Gap of an XYZ ferromagnet at its factorizing field on the breathing kagome lattice

Spins ½ sit on the breathing kagome lattice (each site has 2 up-triangle bonds and 2 down-triangle bonds). H sums a term h over the bonds: P + (1/2)Q on up-triangle bonds and P + Q on down-triangle bonds, where P projects on |↑↑⟩ − 2|↓↓⟩ and Q on the singlet. Bound the least nonzero level Δ in the limit of large tori.

All bounds are rounded outwards (lower ones down, upper ones up). The percentage width comes from the printed bounds.

In Pauli matrices, h = 3/8 − (13/40)XX′ + (3/40)YY′ + (1/8)ZZ′ − (3/20)(Z + Z′) on up-triangle bonds and h = 1/2 − (9/20)XX′ − (1/20)YY′ − (3/20)(Z + Z′) on down-triangle bonds. The two uniform products of |↑⟩ ± (√2/2)|↓⟩ have zero energy, and overlap by 1/3 per site.

Upper bounds. Call one ground state's spin 0 and the orthogonal spin 1. Then h on up-triangle bonds gives 01 the energy 13/20 and 11 the energy 1/5, with amplitude 3/20 for 01 ↔ 10 and −√2/5 for 01 ↔ 11; h on down-triangle bonds gives 01 the energy 9/10 and 11 the energy 1/5, with amplitude −1/10 for 01 ↔ 10 and −√2/5 for 01 ↔ 11. Waves of a few flips become orthogonal to both ground states on large tori. One flip spread evenly over all sites costs 2 × 4/5 + 2 × 4/5 = 16/5. The normalized uniform waves of one flip, two on up-triangle bonds and two on down-triangle bonds have the matrix [[16/5,−2√2/5,−2√2/5], [−2√2/5,27/5,0], [−2√2/5,0,22/5]], whose lowest level gives Δ ≤ 2.87. The best one-flip Bloch wave found gives Δ ≤ 2.76. Bloch waves of all configurations within 1, 2, 3 moves of one flip (9, 35, 152 per cell, 0.1 s) give 2.55, 2.48, 2.47, and 78.9% of the best one's weight is on single flips. Allowing up to 5 moves gains nothing in the first 3 digits.

Lower bounds come from H² ≥ γH. In H², products of disjoint bonds are ≥ 0, and adjacent ones obey {h,h′} ≥ −c(h + h′), with c set by the worse parity sector of three spins:
down-triangle then down-triangle, on ↑↑↑, ↓↓↑, ↓↑↓, ↑↓↓: h + h′ = [[4,−4,0,−4], [−4,13,−5,0], [0,−5,10,−5], [−4,0,−5,13]]/10, {h,h′} = [[8,−28,40,−28], [−28,80,−65,41], [40,−65,50,−65], [−28,41,−65,80]]/100, c = 3/10
down-triangle then up-triangle, on ↑↑↑, ↓↓↑, ↓↑↓, ↑↓↓: h + h′ = [[8,−8,0,−8], [−8,21,−5,0], [0,−5,15,−10], [−8,0,−10,26]]/20, {h,h′} = [[16,−36,60,−56], [−36,80,−65,57], [60,−65,50,−105], [−56,57,−105,160]]/200, c = 0.2919 ≤ 0.292
up-triangle then up-triangle, on ↓↑↑, ↑↓↑, ↑↑↓, ↓↓↓: h + h′ = [[9,−5,0,−8], [−5,10,−5,0], [0,−5,9,−8], [−8,0,−8,32]]/20, {h,h′} = [[40,−45,89,−168], [−45,50,−45,80], [89,−45,40,−168], [−168,80,−168,512]]/400, c = 49/180
Also (1/2)h ≤ h² ≤ h on up-triangle bonds and h² = h on down-triangle bonds. So the weakest bonds, the up-triangle ones, are left with γ = 1/2 − 2 × 49/180 − 4 × 0.292 ≈ −1.2, which proves nothing.

Knabe's argument squares the star of bonds at each site, which counts each adjacent pair once and each h² twice. The star of 4 has gap ≥ 0.581 (a root of 8000x³ − 37200x² + 46540x − 16059). Then each bond is left with γ = 0.581 + 0.581 − 1, and Δ ≥ 0.162.
The triangles of bonds have gap 19/20 or 7/5. Square each instead, correct the count of h², and pay c for the adjacent pairs left over. Then the weakest bonds, the up-triangle ones, are left with γ = 1 × 0.95 − 4 × 0.292 ≈ −0.22, which proves nothing.

A semidefinite program instead splits H² − γH, sharing out its nearby products and each P and Q among clusters so that every cluster's operator is ≥ 0:
clusters added | shapes so far | unknown weights | Δ ≥ | seconds
three connected sites | 3 | 8 | 0.184 | 0.03
a site with its neighbours and all their mutual bonds | 4 | 24 | 0.806 | 0.06
loops of 3 and 6 sites | 5 | 32 | 0.908 | 0.1
all connected sets of 4 | 11 | 76 | 0.933 | 0.2
all connected sets of 5 | 24 | 264 | 1.25 | 0.6
two loops with a common bond, up to 7 sites | 26 | 316 | 1.64 | 1
Without the products of disjoint bonds, the last row would give 0.729.

So 1.64 ≤ Δ ≤ 2.47, a width of 34% of the upper bound.